A two-electron Si quantum dot in a magnetic field

Two electrons move in a continuous plane with ħω₀ = 3 meV of parabolic confinement and a perpendicular field of 7 T. Si is modelled by one band with m* = 0.19, dielectric constant 11.7 and |g*| = 2, taking 1 hartree = 27211.4 meV and μ_B = 0.057884 meV/T as exact. Is the ground state a singlet or a triplet?

Bounds on ε, on energies and on the fields at which levels change order are rounded outwards (lower ones down, upper ones up). Percentages come from the printed bounds.

In meV, ½ħω_c = 0.057884 × 7/0.19 = 2.13257, ħω = √(3² + 2.13257²) = 3.68074, and the effective hartree is 27211.4 × 0.19/11.7² = 37.7688. So the relative motion is p² + r²/4 + λ/r with λ = √(37.7688/3.68074) = 3.20331. If λ/r raises its lowest level of angular momentum m by ε, the energy is 3.68074(2 + m + ε) − 2.13257m, less 2 × 0.057884 × 7 = 0.81038 for the triplets of odd m. Only m ≥ 0 can win.

In the free state, Bazley gives ε ≥ min(λ/⟨r⟩, 2), and first order ε ≤ λ⟨r⟩/(2m + 1). The tangent 1/r ≥ 3/2a − r²/2a³ leaves an oscillator.
m | ⟨r⟩ | Bazley | a | tangent | first order
0 | √(π/2) | 2.000 | 2 | 2.4025 + 1(√0.1992 − 1), so 1.848 | 4.015
1 | (3/2)√(π/2) | 1.703 | 2.4 | 2.0021 + 2(√0.5366 − 1), so 1.467 | 2.008
2 | (15/8)√(π/2) | 1.363 | 2.7 | 1.7796 + 3(√0.6745 − 1), so 1.243 | 1.506

Now let f be that state times n powers of r. Rayleigh–Ritz gives upper bounds, and the inner projection λ/r ≥ λ|g⟩⟨g|r|g⟩⁻¹⟨g|, on the functions g = (free Hamiltonian − energy)f, gives lower ones.
m | at λ = 0 | simple bounds | n = 8
0 | 7.361 | [14.722, 22.140] | [16.30693, 16.30694]
1 | 8.099 | [14.367, 15.491] | [14.52286, 14.52287]
2 | 10.458 | [15.474, 16.002] | [15.62856, 15.62857]
The tangent at a = 3 puts m = 3 above 15.226 even with the Zeeman term, and rises by about 1.1 for each further m. So the ground state is the m = 1 triplet, with the m = 2 singlet 1.10569 to 1.10571 meV higher. Of the listed m, the simple bounds would leave m = 0, 1 and 2 open.

The first five m have these energies at other fields, where a higher m may lie lower.
B (T) | ħω | λ | m = 0 | m = 1 | m = 2 | m = 3 | m = 4
0 | √(9 + 0²) = 3.000 | 3.548 | [13.844, 13.845] | [14.728, 14.729] | [16.636, 16.637] | [18.977, 18.978] | [21.531, 21.532]
1.75 | √(9 + 0.5331²) = 3.047 | 3.521 | [14.017, 14.018] | [14.183, 14.184] | [15.797, 15.798] | [17.443, 17.444] | [19.708, 19.709]
3.5 | √(9 + 1.066²) = 3.184 | 3.444 | [14.518, 14.519] | [14.002, 14.003] | [15.389, 15.390] | [16.418, 16.419] | [18.478, 18.479]
10.5 | √(9 + 3.1989²) = 4.3855 | 2.935 | [18.776, 18.777] | [15.823, 15.824] | [16.818, 16.819] | [15.961, 15.962] | [17.810, 17.811]
14 | √(9 + 4.2651²) = 5.2145 | 2.691 | [21.601, 21.602] | [17.551, 17.552] | [18.545, 18.546] | [16.957, 16.958] | [18.917, 18.918]
21 | √(9 + 6.398²) = 7.066 | 2.312 | [27.675, 27.676] | [21.577, 21.578] | [22.763, 22.764] | [19.907, 19.908] | [22.285, 22.286]

These selected pairs of levels provably change order:
m | n | between (T) | width/upper end | time
0 and 1 | 2 | 1.38 and 6.56 | 79% | 0.45 s
0 and 1 | 3 | 2.161 and 2.177 | 0.73% | 0.26 s
0 and 1 | 4 | 2.16819 and 2.16824 | 0.0023% | 0.21 s
0 and 1 | 6 | 2.16820 and 2.16821 | 0.00046% | 0.18 s
1 and 3 | 8 | 11.09776 and 11.09777 | 9.0×10⁻⁵% | 0.29 s